Building the Kantorovich potential of three electrons on 13 sites of a simple cubic lattice

A finite lattice model has three electrons, at most one per site. The sites are A (1,0,0), B (2,0,0), C (3,0,0), D (0,1,0), E (1,1,0), F (2,1,0), G (1,2,0), H (1,0,1), J (2,0,1), K (3,0,1), L (1,1,1), M (2,1,1), P (1,2,1). The Coulomb pair energy 120/r is rounded to w = 120, 85, 69, 60, 54, 49, 42, 40, 38, 36 at squared distances r² = 1, 2, 3, 4, 5, 6, 8, 9, 10, 11. The mean occupations are ρ = A 0.3, B 0.3, C 0.1, D 0.1, E 0.3, F 0.4, G 0.1, H 0.3, J 0.3, K 0.1, L 0.3, M 0.3, P 0.1. A plan is a mixture of configurations (lists of occupied sites) with these means, and V is the least mean repulsion of any plan. No quantum state with these occupations has less.

The pair energies are
    B   C  D   E   F   G   H   J   K   L   M   P
A 120  60 85 120  85  60 120  85  54  85  69  54
B     120 54  85 120  54  85 120  85  69  85  49
C         38  54  85  42  54  85 120  49  69  40
D            120  60  85  69  49  36  85  54  69
E                120 120  85  69  49 120  85  85
F                     85  69  85  69  85 120  69
G                         54  49  40  85  69 120
H                            120  60 120  85  60
J                                120  85 120  54
K                                     54  85  42
L                                        120 120
M                                             85

Given any potential u on the sites, call a configuration's repulsion minus its sum of u its net energy. If c is the lowest of the 286 net energies, averaging gives V ≥ c + Σ u_i ρ_i. Start from the Hartree potential Σ_{j≠i} w_ij ρ_j, rounded: u = A 245, B 253, C 205, D 202, E 260, F 242, G 210, H 242, J 249, K 204, L 253, M 253, P 207. The lowest is BDM, with c = 193 − 253 − 202 − 253 = −515, so V ≥ −515 + 726.1 = 211.1.

If every lowest configuration has at most k electrons in a set S, but ρ(S) > k, raising u on S by δ gains δ(ρ(S) − k), until a fuller configuration ties. Each step scans many sets for an S with a large gain. It lists the configurations that are lowest, then one that ties with them soonest and its present net energy.
1. S = FJL has ρ = 1 but gets none from BDM. AGJ has 1 there, at 194 − 245 − 210 − 249 = −510, so δ = 5. Now u = (245, 253, 205, 202, 260, 247, 210, 242, 254, 204, 258, 253, 207), c = −515, V ≥ 216.1.
2. S = FHLM has ρ = 1.3 but gets at most 1 from AGJ, BDM. FJL has 2 there, at 255 − 247 − 254 − 258 = −504, so δ = 11. Now u = (245, 253, 205, 202, 260, 258, 210, 253, 254, 204, 269, 264, 207), c = −526, V ≥ 219.4.
3. S = ABEFP has ρ = 1.4 but gets 1 from BDM, FJL. BEM has 2 there, at 255 − 253 − 260 − 264 = −522, so δ = 4. Now u = (249, 257, 205, 202, 264, 262, 210, 253, 254, 204, 269, 264, 211), c = −530, V ≥ 221.
4. S = ADEFG has ρ = 1.2 but gets 1 from BDM, BEM, FJL. AFL has 2 there, at 255 − 249 − 262 − 269 = −525, so δ = 5. Now u = (254, 257, 205, 207, 269, 267, 215, 253, 254, 204, 269, 264, 211), c = −535, V ≥ 222.
5. S = ABCFHJKM has ρ = 2.1 but gets 2 from AFL, AGM, BDM, BEM, FJL. FHK has 3 there, at 198 − 267 − 253 − 204 = −526, so δ = 9. Now u = (263, 266, 214, 207, 269, 276, 215, 262, 263, 213, 269, 273, 211), c = −553, V ≥ 222.9.
6. S = ABHJ has ρ = 1.2 but gets 1 from AFL, AGM, BDM, BEM, FHK, FJL. BGH has 2 there, at 193 − 266 − 215 − 262 = −550, so δ = 3. Now u = (266, 269, 214, 207, 269, 276, 215, 265, 266, 213, 269, 273, 211), c = −556, V ≥ 223.5.
7. S = ADEHJP has ρ = 1.4 but gets 1 from AFL, AGM, BDM, BEM, BGH, FHK, FJL. CEH has 2 there, at 193 − 214 − 269 − 265 = −555, so δ = 1. Now u = (267, 269, 214, 208, 270, 276, 215, 266, 267, 213, 269, 273, 212), c = −557, V ≥ 223.9.
8. S = ABCJKP has ρ = 1.2 but gets 1 from AFL, AGM, BDM, BEM, BGH, CEH, DFJ, FHK, FJL. ACL has 2 there, at 194 − 267 − 214 − 269 = −556, so δ = 1. Now u = (268, 270, 215, 208, 270, 276, 215, 266, 268, 214, 269, 273, 213), c = −558, V ≥ 224.1.
9. S = P has ρ = 0.1 but gets none from ACL, ACM, AFL, AGM, AKL, BDM, BEM, BGH, CEH, DFJ, FHK, FJL. FHP has 1 there, at 198 − 276 − 266 − 213 = −557, so δ = 1. Now u = (268, 270, 215, 208, 270, 276, 215, 266, 268, 214, 269, 273, 214), c = −558, V ≥ 224.2.

No set is short now, yet the lowest configurations still can't be mixed into ρ. Maximizing over all potentials at once, a linear program, gives u = (269, 268.75, 211.5, 208, 270, 274.25, 212.75, 268.75, 269, 212.25, 269, 273.5, 212.25), c = −557.25 and V ≥ 224.525. Its lowest configurations do yield a plan, which attains that bound:
probability | configuration | repulsion | sum of u
0.15 | BEM | 85 + 85 + 85 = 255 | 812.25
0.15 | FJL | 85 + 85 + 85 = 255 | 812.25
0.125 | AFL | 85 + 85 + 85 = 255 | 812.25
0.1 | AJP | 85 + 54 + 54 = 193 | 750.25
0.1 | CEH | 54 + 54 + 85 = 193 | 750.25
0.075 | BDM | 54 + 85 + 54 = 193 | 750.25
0.075 | BGH | 54 + 85 + 54 = 193 | 750.25
0.075 | FHK | 69 + 69 + 60 = 198 | 755.25
0.05 | EHM | 85 + 85 + 85 = 255 | 812.25
0.025 | AFJ | 85 + 85 + 85 = 255 | 812.25
0.025 | AGM | 60 + 69 + 69 = 198 | 755.25
0.025 | AKL | 54 + 85 + 54 = 193 | 750.25
0.025 | DFJ | 60 + 49 + 85 = 194 | 751.25
Hence V = 0.15·255 + 0.15·255 + 0.125·255 + 0.1·193 + 0.1·193 + 0.075·193 + 0.075·193 + 0.075·198 + 0.05·255 + 0.025·255 + 0.025·198 + 0.025·193 + 0.025·194 = 224.525, which is 138.64 below the mean field, Σ_{i<j} w_ij ρ_i ρ_j = 363.16. Relative to that 138.64, the gap was 9.7% initially, 3.7% after step 2, 1.2% after step 5, 0.45% after step 7 and 0.23% after step 9.

Other starting points would have given:
trial potential | u, rounded | lowest | V ≥ | gap
zero | 0, 0, 0, 0, 0, 0, 0, 0, 0, 0, 0, 0, 0 | CDP, DKP | 147 | 56%
the Fermi–Amaldi potential, 2/3 of Σ_{j≠i} w_ij ρ_j | 163, 169, 137, 134, 173, 161, 140, 161, 166, 136, 169, 169, 138 | CGH | 195.9 | 21%
the potential of ρ less the one unit of charge nearest the site (its own first) | 161, 169, 115, 115, 176, 170, 120, 158, 165, 113, 169, 169, 116 | BDM | 216 | 6.1%